Testing the correlations of five spins 1/2

Let Cᵢⱼ = 4⟨Sᵢ·Sⱼ⟩, with ħ = 1. Does any state have these values?
  (a) C₁₂ = −0.3, C₁₃ = 0.3, C₁₄ = −0.3, C₁₅ = −1.8, C₂₃ = −1.5, C₂₄ = 0.3, C₂₅ = −0.3, C₃₄ = −1.2, C₃₅ = 0.3, C₄₅ = −0.3
  (b) C₁₂ = −1.5, C₁₃ = −0.7, C₁₄ = −0.7, C₁₅ = −1, C₂₃ = −0.8, C₂₄ = −0.6, C₂₅ = −0.5, C₃₄ = −0.6, C₃₅ = −1.3, C₄₅ = −1.1
  (c) C₁₂ = −0.9, C₁₃ = −0.6, C₁₄ = −0.8, C₁₅ = −1.2, C₂₃ = −0.7, C₂₄ = −1.3, C₂₅ = −0.9, C₃₄ = −1, C₃₅ = −1.2, C₄₅ = −0.8

(a) Each lies in a pair's range, [−3, 1]. The total spin S of a group fixes Σ Sᵢ·Sⱼ over its pairs at [S(S+1) − Σ s(s+1)]/2, and two groups with largest spins a ≥ b have a scalar product of at least −b(a + 1). So sums of C have floors, which the tables test on each group of sites.

For three sites, the sum over all pairs is at least 4·(3/4 − 3·(3/4))/2, at S = 1/2. The sum from each site in turn to the rest, such as C₁₂ + C₁₃, is at least 4·(−1/2)·2.
sites | all pairs ≥ −3 | each site with the rest ≥ −4
1 2 3 | −1.5 | 0, −1.8, −1.2
1 2 4 | −0.3 | −0.6, 0, 0
1 2 5 | −2.4 | −2.1, −0.6, −2.1
1 3 4 | −1.2 | 0, −0.9, −1.5
1 3 5 | −1.2 | −1.5, 0.6, −1.5
1 4 5 | −2.4 | −2.1, −0.6, −2.1
2 3 4 | −2.4 | −1.2, −2.7, −0.9
2 3 5 | −1.5 | −1.8, −1.2, 0
2 4 5 | −0.3 | 0, 0, −0.6
3 4 5 | −1.2 | −0.9, −1.5, 0

For four sites, the sum over all pairs is at least 4·(0 − 4·(3/4))/2, at S = 0. The sum from each site in turn to the rest, such as C₁₂ + C₁₃ + C₁₄, is at least 4·(−1/2)·(5/2). The three ways of splitting them into two pairs give sums such as C₁₃ + C₁₄ + C₂₃ + C₂₄, of at least 4·(−1)·2.
sites | all pairs ≥ −6 | each site with the rest ≥ −5 | two against two ≥ −8
1 2 3 4 | −2.7 | −0.3, −1.5, −2.4, −1.2 | −1.2, −3.3, −0.9
1 2 3 5 | −3.3 | −1.8, −2.1, −0.9, −1.8 | −3.3, −3.3, 0
1 2 4 5 | −2.7 | −2.4, −0.3, −0.3, −2.4 | −2.1, −2.1, −1.2
1 3 4 5 | −3 | −1.8, −0.6, −1.8, −1.8 | −3, −3, 0
2 3 4 5 | −2.7 | −1.5, −2.4, −1.2, −0.3 | −0.9, −3.3, −1.2

For five sites, the sum over all pairs is at least 4·(3/4 − 5·(3/4))/2, at S = 1/2. The sum from each site in turn to the rest, such as C₁₂ + C₁₃ + C₁₄ + C₁₅, is at least 4·(−1/2)·3.
sites | all pairs ≥ −6 | each site with the rest ≥ −6
1 2 3 4 5 | −4.8 | −2.1, −1.8, −2.1, −1.5, −2.1

All pass, which alone proves nothing. They belong to the mixture of 40% (1,5)(2,3)↑₄, 30% ↑₁↓₂↑₃↓₄↑₅ and 30% (1,5)(3,4)↑₂, where (i,j) is a singlet and an arrow a fully polarized spin.

(b) Each lies in a pair's range, [−3, 1].

sites | all pairs ≥ −3 | each site with the rest ≥ −4
1 2 3 | −3 | −2.2, −2.3, −1.5
1 2 4 | −2.8 | −2.2, −2.1, −1.3
1 2 5 | −3 | −2.5, −2, −1.5
1 3 4 | −2 | −1.4, −1.3, −1.3
1 3 5 | −3 | −1.7, −2, −2.3
1 4 5 | −2.8 | −1.7, −1.8, −2.1
2 3 4 | −2 | −1.4, −1.4, −1.2
2 3 5 | −2.6 | −1.3, −2.1, −1.8
2 4 5 | −2.2 | −1.1, −1.7, −1.6
3 4 5 | −3 | −1.9, −1.7, −2.4

sites | all pairs ≥ −6 | each site with the rest ≥ −5 | two against two ≥ −8
1 2 3 4 | −4.9 | −2.9, −2.9, −2.1, −1.9 | −2.8, −3.6, −3.4
1 2 3 5 | −5.8 | −3.2, −2.8, −2.8, −2.8 | −3, −4.6, −4
1 2 4 5 | −5.4 | −3.2, −2.6, −2.4, −2.6 | −2.8, −4.2, −3.8
1 3 4 5 | −5.4 | −2.4, −2.6, −2.4, −3.4 | −3.6, −3.4, −3.8
2 3 4 5 | −4.9 | −1.9, −2.7, −2.3, −2.9 | −3, −3, −3.8

sites | all pairs ≥ −6 | each site with the rest ≥ −6
1 2 3 4 5 | −8.8 | −3.9, −3.4, −3.4, −3, −3.9

So no state has them: C₁₂ + C₁₃ + C₁₄ + C₁₅ + C₂₃ + C₂₄ + C₂₅ + C₃₄ + C₃₅ + C₄₅ = −1.5 − 0.7 − 0.7 − 1 − 0.8 − 0.6 − 0.5 − 0.6 − 1.3 − 1.1 = −8.8 is 47% beyond its floor.

(c) Each lies in a pair's range, [−3, 1].

sites | all pairs ≥ −3 | each site with the rest ≥ −4
1 2 3 | −2.2 | −1.5, −1.6, −1.3
1 2 4 | −3 | −1.7, −2.2, −2.1
1 2 5 | −3 | −2.1, −1.8, −2.1
1 3 4 | −2.4 | −1.4, −1.6, −1.8
1 3 5 | −3 | −1.8, −1.8, −2.4
1 4 5 | −2.8 | −2, −1.6, −2
2 3 4 | −3 | −2, −1.7, −2.3
2 3 5 | −2.8 | −1.6, −1.9, −2.1
2 4 5 | −3 | −2.2, −2.1, −1.7
3 4 5 | −3 | −2.2, −1.8, −2

sites | all pairs ≥ −6 | each site with the rest ≥ −5 | two against two ≥ −8
1 2 3 4 | −5.3 | −2.3, −2.9, −2.3, −3.1 | −3.4, −3.4, −3.8
1 2 3 5 | −5.5 | −2.7, −2.5, −2.5, −3.3 | −3.4, −4, −3.6
1 2 4 5 | −5.9 | −2.9, −3.1, −2.9, −2.9 | −4.2, −4.2, −3.4
1 3 4 5 | −5.6 | −2.6, −2.8, −2.6, −3.2 | −4.2, −3.6, −3.4
2 3 4 5 | −5.9 | −2.9, −2.9, −3.1, −2.9 | −4.4, −3.4, −4

sites | all pairs ≥ −6 | each site with the rest ≥ −6
1 2 3 4 5 | −9.4 | −3.5, −3.8, −3.5, −3.9, −4.1

So no state has them: C₁₂ + C₁₃ + C₁₄ + C₁₅ + C₂₃ + C₂₄ + C₂₅ + C₃₄ + C₃₅ + C₄₅ = −0.9 − 0.6 − 0.8 − 1.2 − 0.7 − 1.3 − 0.9 − 1 − 1.2 − 0.8 = −9.4 is 57% beyond its floor.